Building a superpotential for the attractive Hellmann potential, one function at a time

In the continuum in three dimensions, H = −½∇² + V(r) in atomic units, with V(r) = −(1 + 10e^(−5r))/r. Bound the lowest level E with ℓ = 0 and with ℓ = 1 by factorizing H. Errors are relative to the binding energy.

Bounds are rounded outwards (lower ones down, upper ones up). Errors come from the printed numbers, unless stated otherwise.

For ℓ = 0 and any φ(r), let A = d/dr − 1/r + φ. On reduced radial functions H = ½A†A + L, where L = V + ½(φ′ + 2φ/r − φ²), so E ≥ inf L (Barta), as A†A ≥ 0. If the solution of Au = 0 has a finite norm and energy, it gives the upper bound ⟨L⟩. Maximizing inf L is a convex problem. Of 27 candidate terms, each step adds the one that does best and can be rounded and proved in interval arithmetic, with near ties going to the shorter formula. A few of the others, picked by rank, are compared with it, using unrounded and uncertified optima. The tables give each step's bounds, L at a few radii, and the time to round and prove the lower bound. Errors are measured from the middle of the node count's interval.

1. Alone, 1/(0.5 + r) leaves an error of 22%. Using e^(−2r) instead would make it 1.3 times as large, and using a constant instead would make it 7.0 times as large. With φ = 6/(0.5 + r), L = −1/r + 6/(r(0.5 + r)) − 21/(0.5 + r)² − 10e^(−5r)/r ≥ −29.5, tightest at r ≈ 0.080. Here u = r (0.5 + r)⁻⁶.
2. Adding a constant removes 98% of the error. That gain would be 99% as large with r e^(−2r), 90% with e^(−5r) and under 1% with 1/r. With φ = 2.54/(0.5 + r) + 5.985, L = 4.985/r − 17.9101125 + 2.54/(r(0.5 + r)) − 15.2019/(0.5 + r) − 4.4958/(0.5 + r)² − 10e^(−5r)/r ≥ −24.23, tightest at r ≈ 0.080 and 0.42. Here u = r (0.5 + r)^(−2.54) exp(−5.985r).
3. Adding r/√(0.01 + r²) removes 94% of the error. That gain would be 97% as large with 1/(0.2 + r), 81% with r/(0.04 + r²) and under 1% with 1/r. With φ = 2.61/(0.5 + r) + 5.7861 + 0.1008r/√(0.01 + r²), φ′ = −2.61/(0.5 + r)² + 1.008/(1 + 100r²)^(3/2) and L ≥ −24.1222, tightest at r ≈ 0.029, 0.11 and 0.32.

A validated node count gives −24.1151674 < E < −24.1151672.
step | lower | error | upper | error | L(0.02) | L(0.066) | L(0.14) | L(0.25) | L(0.5) | time
1 | −29.5 | 22% | −23.45 | 2.8% | −3.2 | −29.0 | −26.9 | −20.8 | −12.6 | 20 ms
2 | −24.23 | 0.48% | −24.11504 | 0.00053% | −22.71 | −24.21 | −24.15 | −24.15 | −24.20 | 50 ms
3 | −24.1222 | 0.029% | −24.115155 | 0.000051% | −24.1061 | −24.1141 | −24.1196 | −24.1175 | −24.0350 | 0.2 s

Refitting without one term multiplies the final unrounded error by 1500 (1/(0.5 + r)), 270 (a constant) and 15 (r/√(0.01 + r²)). At step 3 the dual optimum (uncertified), the lowest-energy distribution that these terms can't rule out, puts probabilities 0.097, 0.638 and 0.265 at r ≈ 0.0287, 0.112 and 0.312. Its ⟨r⟩ ≈ 0.157 and ⟨V⟩ ≈ −73.5 compare with the true 0.156 and −73.4.

For ℓ = 1, L = V + ½(φ′ + 4φ/r − φ²).

1. Alone, 1/√r leaves an error of 64%. Using 1/r instead would make it 1.2 times as large, and using e^(−r) instead would make it 3.6 times as large. With φ = 1.52/√r, L = 2.66/r^(3/2) − 2.1552/r − 10e^(−5r)/r ≥ −0.21, tightest at r ≈ 3.4. Here u = r² exp(−3.04√r).
2. Adding r/(1 + r²) removes 91% of the error. That gain would be 96% as large with 1/(2 + r). With φ = 2/√r − 2.02r/(1 + r²), L = 3.5/r^(3/2) − 3/r − 5.05/(1 + r²) + 4.04√r/(1 + r²) − 0.0202r²/(1 + r²)² − 10e^(−5r)/r ≥ −0.1355, tightest at r ≈ 1.6 and 4.2. Here u = r² (1 + r²)^(1.01) exp(−4√r).
3. Adding r/√(400 + r²) removes 64% of the error. That gain would be 94% as large with r/(400 + r²). With φ = 1.69/√r − 1.58r/(1 + r²) + 0.3r/√(400 + r²), L = 2.9575/r^(3/2) − 2.42805/r + 0.75/√(400 + r²) − 0.507√r/√(400 + r²) − 3.95/(1 + r²) + 2.6702√r/(1 + r²) − 0.045r²/(400 + r²) + 0.474r²/((1 + r²)√(400 + r²)) + 0.3318r²/(1 + r²)² − 0.15r²/(400 + r²)^(3/2) − 10e^(−5r)/r ≥ −0.1308, tightest at r ≈ 1.8 and 5.1.

A validated node count gives −0.128184 < E < −0.128183.
step | lower | error | upper | error | L(0.9) | L(2.6) | L(4.5) | L(7) | L(10) | time
1 | −0.21 | 64% | −0.023 | 82% | 0.597 | −0.194 | −0.200 | −0.164 | −0.131 | 20 ms
2 | −0.1355 | 5.7% | −0.1268 | 1.1% | −0.0351 | −0.1326 | −0.1353 | −0.1272 | −0.1130 | 70 ms
3 | −0.1308 | 2.0% | −0.12790 | 0.22% | −0.0342 | −0.1291 | −0.1306 | −0.1300 | −0.1290 | 0.1 s

At step 3 the dual optimum (uncertified), the lowest-energy distribution that these terms can't rule out, puts probabilities 0.00055, 0.21117, 0.76495 and 0.02333 at r ≈ 0.1940, 1.791, 5.106 and 21.30. Its ⟨r⟩ ≈ 4.78 and ⟨V⟩ ≈ −0.283 compare with the true 4.82 and −0.271.

These factorizations alone put the excitation energy between 23.9843 and 23.9943.